Width of the third band of the optical superlattice −3 cos 2x − 3 cos 6x − 2 cos 8x

An atom on the infinite line has H = −d²/dx² + V with V = −3 cos 2x − 3 cos 6x − 2 cos 8x, of period π, in recoil units. Bound the width of band 3, counting the lowest as 1.

Bounds are rounded outwards (lower ones down, upper ones up). Percentages, and bounds on the width for this V, come from the printed numbers.

V is even, so by Floquet theory gap n lies between the levels aₙ and bₙ that grow out of cos nx and sin nx. Band 3 runs from max(a₂, b₂) to min(a₃, b₃), and bounding all four as below shows that these are a₂ and a₃. Adding the amplitudes gives V ≥ v = −8.

a₂ is the second level among 1, cos 2x, cos 4x, …, where
V × 1 = −3 cos 2x − 3 cos 6x − 2 cos 8x
V cos 2x = −1.5 − 3 cos 4x − cos 6x − 1.5 cos 8x − cos 10x
V cos 4x = −3 cos 2x − cos 4x − 1.5 cos 6x − 1.5 cos 10x − cos 12x
Twice the mean of f(H − E)g, for f and g up to cos 4x, is the matrix

  [−2E, −3, 0]
  [−3, 4 − E, −3]
  [0, −3, 15 − E]

At E = 4.229 its pivots in Gaussian elimination (exact in sign) are −8.46, 0.835 and −0.00639. As two are negative, min–max gives a₂ < 4.229. On the omitted waves H − E ≥ q² + v − E, where q ≥ 6 is the wave number. So the Schur complement is at least the matrix minus Σ uuᵀ/(q² + v − E), with u each wave's column of couplings. For the lower bound take E = 4.198:

omitted | u | denominator
cos 6x | (−3, −1, −1.5) | 36 − 8 − 4.198 = 23.802
cos 8x | (−2, −1.5, 0) | 64 − 8 − 4.198 = 51.802
cos 10x | (0, −1, −1.5) | 100 − 8 − 4.198 = 87.802
cos 12x | (0, 0, −1) | 144 − 8 − 4.198 = 131.802

The entries that change are
(1, 1): −8.396 − 9/23.802 − 4/51.802 ≈ −8.851337
(1, 2): −3 − 3/23.802 − 3/51.802 ≈ −3.183953
(1, 3): 0 − 4.5/23.802 ≈ −0.189060
(2, 2): −0.198 − 1/23.802 − 2.25/51.802 − 1/87.802 ≈ −0.294837
(2, 3): −3 − 1.5/23.802 − 1.5/87.802 ≈ −3.080104
(3, 3): 10.802 − 2.25/23.802 − 2.25/87.802 − 1/131.802 ≈ 10.674257

The pivots become −8.85, 0.850 and 0.0105. As only one is negative, a₂ ≥ 4.198.

a₃ is the second level among cos x, cos 3x, cos 5x, …, where
V cos x = −1.5 cos x − 1.5 cos 3x − 1.5 cos 5x − 2.5 cos 7x − cos 9x
V cos 3x = −1.5 cos x − 1.5 cos 3x − 2.5 cos 5x − 1.5 cos 9x − cos 11x
V cos 5x = −1.5 cos x − 2.5 cos 3x − 1.5 cos 7x − 1.5 cos 11x − cos 13x
Up to cos 5x the matrix is

  [−0.5 − E, −1.5, −1.5]
  [−1.5, 7.5 − E, −2.5]
  [−1.5, −2.5, 25 − E]

At E = 7.505 its pivots are −8.01, 0.276 and −0.0584. As two are negative, a₃ < 7.505. For the lower bound take E = 7.464:

omitted | u | denominator
cos 7x | (−2.5, 0, −1.5) | 49 − 8 − 7.464 = 33.536
cos 9x | (−1, −1.5, 0) | 81 − 8 − 7.464 = 65.536
cos 11x | (0, −1, −1.5) | 121 − 8 − 7.464 = 105.536
cos 13x | (0, 0, −1) | 169 − 8 − 7.464 = 153.536

The entries that change are
(1, 1): −7.964 − 6.25/33.536 − 1/65.536 ≈ −8.16563
(1, 2): −1.5 − 1.5/65.536 ≈ −1.52289
(1, 3): −1.5 − 3.75/33.536 ≈ −1.61182
(2, 2): 0.036 − 2.25/65.536 − 1/105.536 ≈ −0.00781
(2, 3): −2.5 − 1.5/105.536 ≈ −2.51421
(3, 3): 17.536 − 2.25/33.536 − 2.25/105.536 − 1/153.536 ≈ 17.44108

The pivots become −8.17, 0.276 and 0.0189. As only one is negative, a₃ ≥ 7.464.

So 3.235 ≤ a₃ − a₂ ≤ 3.307. With other numbers of waves in each sector:

waves | a₂ | a₃ | uncertainty/width | time
2 | [3.3, 5.0] | [7.25, 7.78] | 68% | 3 ms
3 | [4.198, 4.229] | [7.464, 7.505] | 2.2% | 3 ms
4 | [4.199, 4.226] | [7.465, 7.502] | 2.0% | 3 ms
5 | [4.199, 4.218] | [7.467, 7.481] | 1.0% | 3 ms
6 | [4.20113, 4.20173] | [7.46824, 7.46836] | 0.022% | 3 ms
7 | [4.2011689, 4.2011787] | [7.4682529, 7.4682591] | 0.00049% | 3 ms

The width therefore lies in [3.2670742, 3.2670902], about 65% of the free value 9 − 4.

A band's Wannier function is centred on x = 0 if its two edges have the same parity, and on π/2 otherwise (Kohn, Zak). Certified with up to 24 waves, and rounded outwards:

band | bottom | top | centre
1 | a₀ ≥ −1.25 | a₁ ≤ −1.07 | 0
2 | b₁ ≥ 2.12 | b₂ ≤ 3.93 | 0
3 | a₂ ≥ 4.20 | a₃ ≤ 7.47 | 0
4 | b₃ ≥ 10.69 | a₄ ≤ 15.68 | π/2
5 | b₄ ≥ 16.84 | b₅ ≤ 25.00 | 0

Changing one amplitude:

amplitude of cos 8x | width of band 3
2 | [3.52, 3.53]
0 | [3.41, 3.42]
−1 | [3.34, 3.35]
−2 | [3.26, 3.27]
−4 | [3.08, 3.09]
−6 | [2.87, 2.88]